Enclosing the natural occupation numbers of 1,3-azaborine

1,3-Azaborine, C₄H₆BN, is the planar ring NH–CH–BH–CH–CH–CH, numbered 1 to 6 in that order. The ring atoms lie on a circle in the yz plane, with z pointing from its centre to N1 and numbers increasing from +z towards +y, and outside bonds are radial. It has N1–C2 = 1.35, C2–B3 = 1.51, B3–C4 = 1.52, C4–C5 = 1.40, C5–C6 = 1.40, C6–N1 = 1.35, N–H = 1.01, C–H = 1.09 and B–H = 1.19 Å. Ĥ is the Coulomb Hamiltonian of 6 π electrons (36 more are frozen) in 6 orbitals: π₁² π₂² π₃² of Hartree–Fock (RHF) in cc-pVDZ, and the 3 virtual π combinations closest to the STO-3G space. Its rounded integrals define a finite-basis problem, not the continuum one. Energies are in mEh, with totals counted from E(RHF) = −234.091 Eh. The Fock levels are π₁ −574 (58% on N1), π₂ −376 (45% on C5), π₃ −274 (30% on C2), π₄ 186 (28% each on C2 and C4), π₅ 270 (34% on C5) and π₆ 463 (37% on B3). Percentages are uncertified weights of orbitals on atoms and, below, of vectors in excitations i → a of the RHF determinant (only the largest are listed).

ψ is the lowest of 175 ¹A′ states (in Cs), and n₁ ≥ … ≥ n₆ are the eigenvalues of its spin-summed one-electron density matrix. Given sharp floors L under its energy and β under the next level, bound them from the energies E and occupations of trial states φ: configuration interaction truncated by excitation rank. Bounds are rounded outwards. Widths are taken from the printed bounds; other table entries, intermediate steps and diagnostics use unrounded values.

As an exception, sums of occupations come from their rounded bounds. The margin (±) from Weyl's inequality is rounded up.

The second ¹A′ level (44% π₃ → π₄), rounded down, is β = 200. A verified Cholesky factorization of Ĥ − β plus a rank-one term proves that only ψ lies below it (this step needs the whole matrix, and is not timed below). A converged Temple bound gives L ≈ −58.05646. By Eckart, the angle between φ and ψ has sin²θ ≤ (E − L)/(β − L). Half of any orbital's occupation is a probability, sin²α, and no measurement separates two states by more than their angle, so α moves by at most θ. By min–max this holds for each n_k.

CISD lies 2.0745 above L, so θ ≤ arcsin √(2.0745/258.056) ≈ 0.08979. Its n₄ = 0.0740 has α = 0.1935, so ψ's lies between 2 sin²(0.1935 − θ) and 2 sin²(0.1935 + θ), in [0.021, 0.157]. Its n₃ = 1.9338 has α = 1.3879, so ψ's lies between 2 sin²(1.3879 − θ) and 2 sin²(1.3879 + θ), in [1.854, 1.983]. Weyl's inequality with the trace distance gives only n₄ = 0.0740 ± 0.180, which does not even prove it positive. The last column divides by the uncertified true n₄ = 0.0810.
φ | dimension | ms to find φ | E − L | θ ≤ | true θ (uncertified) | n₃ of φ | of ψ | n₄ of φ | of ψ | width/n₄
RHF | 1 | <0.1 | 58.1 | 0.495 | 0.28 | 2 | [1.550, 2] | 0 | [0, 0.450] | 5.6
CISD | 55 | 0.4 | 2.07 | 0.0898 | 0.039 | 1.9338 | [1.854, 1.983] | 0.0740 | [0.021, 0.157] | 1.7
CISDT | 120 | 0.7 | 1.70 | 0.0813 | 0.034 | 1.9329 | [1.862, 1.979] | 0.0751 | [0.025, 0.149] | 1.5
CISDTQ | 165 | 1 | 0.00883 | 0.00585 | 0.0019 | 1.9273 | [1.9228, 1.9316] | 0.0810 | [0.0764, 0.0857] | 0.11
CISDTQ5 | 174 | 1 | 0.00663 | 0.00507 | 0.0015 | 1.9272 | [1.9234, 1.9310] | 0.0810 | [0.0770, 0.0851] | 0.10

With CISDTQ5's θ ≤ 0.00507:
occupation | φ's natural orbital | in φ | α | in ψ
n₁ | 99% π₁ | 1.9752 | 1.4592 | [1.9729, 1.9774]
n₂ | 100% π₂ | 1.9480 | 1.4089 | [1.9447, 1.9513]
n₃ | 99% π₃ | 1.9272 | 1.3789 | [1.9234, 1.9310]
n₄ | 100% π₄ | 0.0810 | 0.2026 | [0.0770, 0.0851]
n₅ | 88% π₅ | 0.0509 | 0.1603 | [0.0477, 0.0542]
n₆ | 88% π₆ | 0.0176 | 0.0939 | [0.0157, 0.0196]

The weak occupations, from n₄ on, add up to [0.140, 0.159], while 6 less the others gives [0.140, 0.159]. Between 0.02 and 1.98, a common rule for choosing active orbitals, lie n₁ to n₅, and provably no others. Lowering L by 0.1 would widen n₄ to [0.065, 0.098], by 1 to [0.039, 0.138] and by 10 to [0.0001, 0.2991].